Diffusion coefficient of a generalized exclusion process with up to 3 particles a site

Each site of an infinite chain holds 0 to 3 particles. Strings of adjacent sites change at these rates:
10 ⇌ 01: 3 both ways
11 ⇌ 02: 3 both ways
12 ⇌ 03: 1 forward, 2 back
20 ⇌ 11: 3 both ways
21 ⇌ 12: 4 both ways
22 ⇌ 13: 1/2 forward, 1 back
30 ⇌ 21: 2 forward, 1 back
31 ⇌ 22: 1 forward, 1/2 back
32 ⇌ 23: 1 both ways
In equilibrium the sites are independent, and 0, 1, 2, 3 have probabilities 16/29, 8/29, 4/29, 1/29. Particles are conserved, so there is no gap: if nothing else is conserved, hydrodynamics predicts that a wave of small wave number k relaxes at the rate Dk². Bound the Green–Kubo coefficient D.

Bounds are rounded outwards (lower ones down, upper ones up). Percentages come from the printed bounds, and the one after “at least” is rounded down.

The density is 19/29, and the particle number's variance per site is χ = 596/841. By the Varadhan–Spohn formula, Dχ is the infimum of ΣPc(d + δG)². The sum is over the forward moves, of probability P, rate c and particle displacement d, and δG is the change in any weighted count G of local patterns. G = 0 gives Dχ ≤ (128/841)(3) + (64/841)(3) + (32/841) + (64/841)(3) + (32/841)(4) + (16/841)(1/2) + (16/841)(2) + (8/841) + (4/841) = 980/841, so D ≤ 245/149.

Upper bounds. Let N count a pattern, with * for any site. Scaling one count optimally removes b²/A, where b = ΣPc·d·δG and A = ΣPc·δG². For G = N(12) − N(21), the flux Pc, in units of 1/707281, splits by (d, δG) as (1, −1): 152832, (1, 0): 467252, (1, 1): 160704, (1, 2): 43392. The distinct gains from a pattern of up to 2 sites that contains no 0, alone or less its mirror image:
G | b | A | D ≤
N(12) | 0.06692 | 0.3362 | 1.626
N(13) | 160/24389 | 0.06178 | 1.644
N(23) | 224/24389 | 0.02554 | 1.640
N(12) − N(21) | 0.1338 | 0.6887 | 1.608
N(13) − N(31) | 320/24389 | 0.1128 | 1.643
N(23) − N(32) | 448/24389 | 0.05782 | 1.637
Together, N(12) − N(21), N(13) − N(31) and N(23) − N(32) have A = [[0.6887,−0.03502,0.03647], [−0.03502,0.1128,−0.03466], [0.03647,−0.03466,0.05782]] and b = (0.1338, 320/24389, 448/24389). The weights −A⁻¹b = (−0.189, −0.289, −0.372) remove b·A⁻¹b, and give D ≤ 1.594.

Lower bounds. Take other reversible rates a, of either sign, on the same moves, such that forward minus backward rates in a window equal h(window less its last site) − h(window less its first). Then ΣPa·δG = 0 for every G, and Cauchy–Schwarz gives Dχ ≥ (ΣPad)²/Σ(Pa²/c).
With each rule padded to 2 sites, take a = 8 for 10→01, 10 for 11→02, 5 for 12→03, 10 for 20→11, 7 for 21→12, 1 for 22→13, 10 for 30→21, 2 for 31→22, and otherwise 0. Then h = 8[1] + 10[2] + 10[3], where brackets test a pattern. So Dχ ≥ (2880/841)²/(27160/2523), and D ≥ 1.537.

Optimizing over all patterns, or all such rates, within a window:
sites | independent choices of a | D ≥ | D ≤ | seconds
2 | 3 | 1.537 | 1.5936 | <0.01
3 | 3 | 1.537 | 1.5913 | 0.07
4 | 24 | 1.5876 | 1.5910 | 1
5 | 78 | 1.5883 | – | 1

So 1.5883 ≤ D ≤ 1.5910, a width of 0.17% of the upper bound. The uncorrelated estimate G = 0 is too high by at least 3.3%. With the same rates at other densities (a on 4 sites, G on 3):
density | bound from G = 0 | D ≥ | D ≤
723/12349 | 2.705 | 2.701 | 2.702
9/47 | 2.281 | 2.262 | 2.264
177/103 | 1.096 | 1.002 | 1.011
2907/1141 | 0.8648 | 0.8030 | 0.8069